Bounds on the pair-binding energy of a ring of 11 sites with bonds to first and second neighbours in the attractive Hubbard model

The 11 sites have one orbital each, and the 22 bonds are 1–2–…–11, 1–3, 1–10, 1–11, 2–4, 2–11, 3–5, 4–6, 5–7, 6–8, 7–9, 8–10 and 9–11. The Hamiltonian is H = −t Σ hᵢⱼ + U Σ nᵢ↑nᵢ↓, where hᵢⱼ = Σσ (c†ᵢσ cⱼσ + h.c.) hops along a bond. Here t = −1 and U = −2, so energies are in units of |t|.

E(N) is the lowest energy of this finite lattice model with N electrons and any spin. We bound Δ = E(14) + E(12) − 2E(13).

Bounds are rounded outwards (lower ones down, upper ones up). Differences and percentages come from the printed numbers.

The one-electron levels are −2.204 (twice), −1.594 (twice), −0.479 (twice), −0.236 (twice), 2.513 (twice) and 4, so 13 free electrons leave an open shell, with one in the two orbitals at −0.236.

energy | N = 12 | N = 13 | N = 14 | second difference
free electrons | −17.108 | −17.344 | −17.580 | 0.000
least interaction energy | −12 | −12 | −14 | −2
best determinant found (upper bounds) | −23.845 | −25.110 | −26.680 | −0.305
Lanczos vector (upper bounds) | −24.644 | −25.657 | −27.356 | −0.686

The Lanczos vectors have spins 0, 1/2 and 0. To prove Δ < 0, a lower bound on E(13) must exceed the mean of its neighbours' upper bounds, −26. For each N we minimize ⟨H⟩ over moments for which ⟨A†B⟩ is a positive semidefinite matrix and ⟨A†(Σnᵢ − N)⟩ = 0, averaging over the 22 permutations of the sites that preserve H, and verify the dual solution in interval arithmetic. For N = 13 every multiplet has a member with total Sᶻ = ½, so that is fixed too. Rung 0 draws A and B from 1, cᵢσ, nᵢ, nᵢ↑nᵢ↓, cᵢ↑cᵢ↓ and the spins Sᵢ, and each later rung adds a family, all together with adjoints, spin-rotated images and i ↔ j.

rung | added | most moments | seconds | E(12) ≥ | E(13) ≥ | E(14) ≥ | Δ ≥ | Δ ≤
0 | – | 53 | 0.1 | −29.108 | −29.344 | −31.581 | −9.375 | 6.688
1 | nᵢ↓cᵢ↑ on the 11 sites | 73 | 0.1 | −25.623 | −26.764 | −28.232 | −2.541 | 1.528
2 | c†ⱼ↓cᵢ↑cᵢ↓ on the 22 bonds | 239 | 0.5 | −25.542 | −26.652 | −28.141 | −2.369 | 1.304
3 | nᵢcⱼ↑ on the 22 bonds | 509 | 2.1 | −24.992 | −26.116 | −27.627 | −1.305 | 0.232
4 | c†ᵢσ cⱼσ′ and cᵢσ cⱼσ′ on the 22 bonds | 755 | 3.4 | −24.984 | −26.111 | −27.621 | −1.291 | 0.222
5 | c†ₖ↓cᵢ↑cᵢ↓ on the 22 pairs i, k two bonds apart | 1131 | 8.8 | −24.933 | −26.042 | −27.584 | −1.203 | 0.084
6 | nᵢcₖ↑ on the 22 pairs i, k two bonds apart | 1437 | 21 | −24.849 | −25.937 | −27.530 | −1.065 | −0.126
7 | Sᶻᵢcⱼ↑ + S⁻ᵢcⱼ↓ on the 22 bonds | 2051 | 60 | −24.823 | −25.909 | −27.500 | −1.009 | −0.182

Rung 6 is the first to prove Δ < 0, so no chemical potential makes N = 13 the ground state. Moving one electron between two separate copies that hold 13 each lowers their total energy by 0.182 to 1.009. The last brackets on the three energies are 0.179, 0.252 and 0.144 wide, which makes that on Δ 0.827 wide, or 121% of the trial states' |Δ|.

Rung 7 gives these bounds when it is told less about the sector. With only the mean number fixed, it admits an equal mixture of 12 and 14 electrons, so no list of operators could prove Δ < 0.

rung 7 with | E(12) ≥ | E(13) ≥ | E(14) ≥ | Δ ≥ | Δ ≤
no condition on Sᶻ | −24.823 | −26.183 | −27.500 | −1.009 | 0.366
only ⟨Σnᵢ⟩ = N | −24.824 | −26.183 | −27.501 | −1.011 | 0.366

These are some of the last rung's uncertified moments, with the symmetry-averaged trial states' in brackets.

moment | N = 12 | N = 13 | N = 14
⟨n₁⟩ | 1.091 (1.091) | 1.182 (1.182) | 1.273 (1.273)
Σ⟨nᵢ↑nᵢ↓⟩ | 4.267 (4.202) | 4.593 (4.464) | 5.244 (5.184)

Around other electron numbers, rung 7 gives:

N | E(N) ≥ | E(N) ≤ | Δ ≥ | trial Δ | Δ ≤
9 | −20.136 | −19.915 | – | – | –
10 | −21.940 | −21.758 | 0.223 | 0.745 | 1.109
11 | −23.157 | −22.856 | −1.051 | −0.690 | −0.088
12 | −24.823 | −24.644 | 0.222 | 0.775 | 1.133
13 | −25.909 | −25.657 | −1.009 | −0.686 | −0.182
14 | −27.500 | −27.356 | 0.396 | 0.720 | 1.008
15 | −28.407 | −28.335 | −0.816 | −0.661 | −0.517
16 | −29.986 | −29.975 | 2.672 | 2.772 | 2.794
17 | −28.871 | −28.843 | – | – | –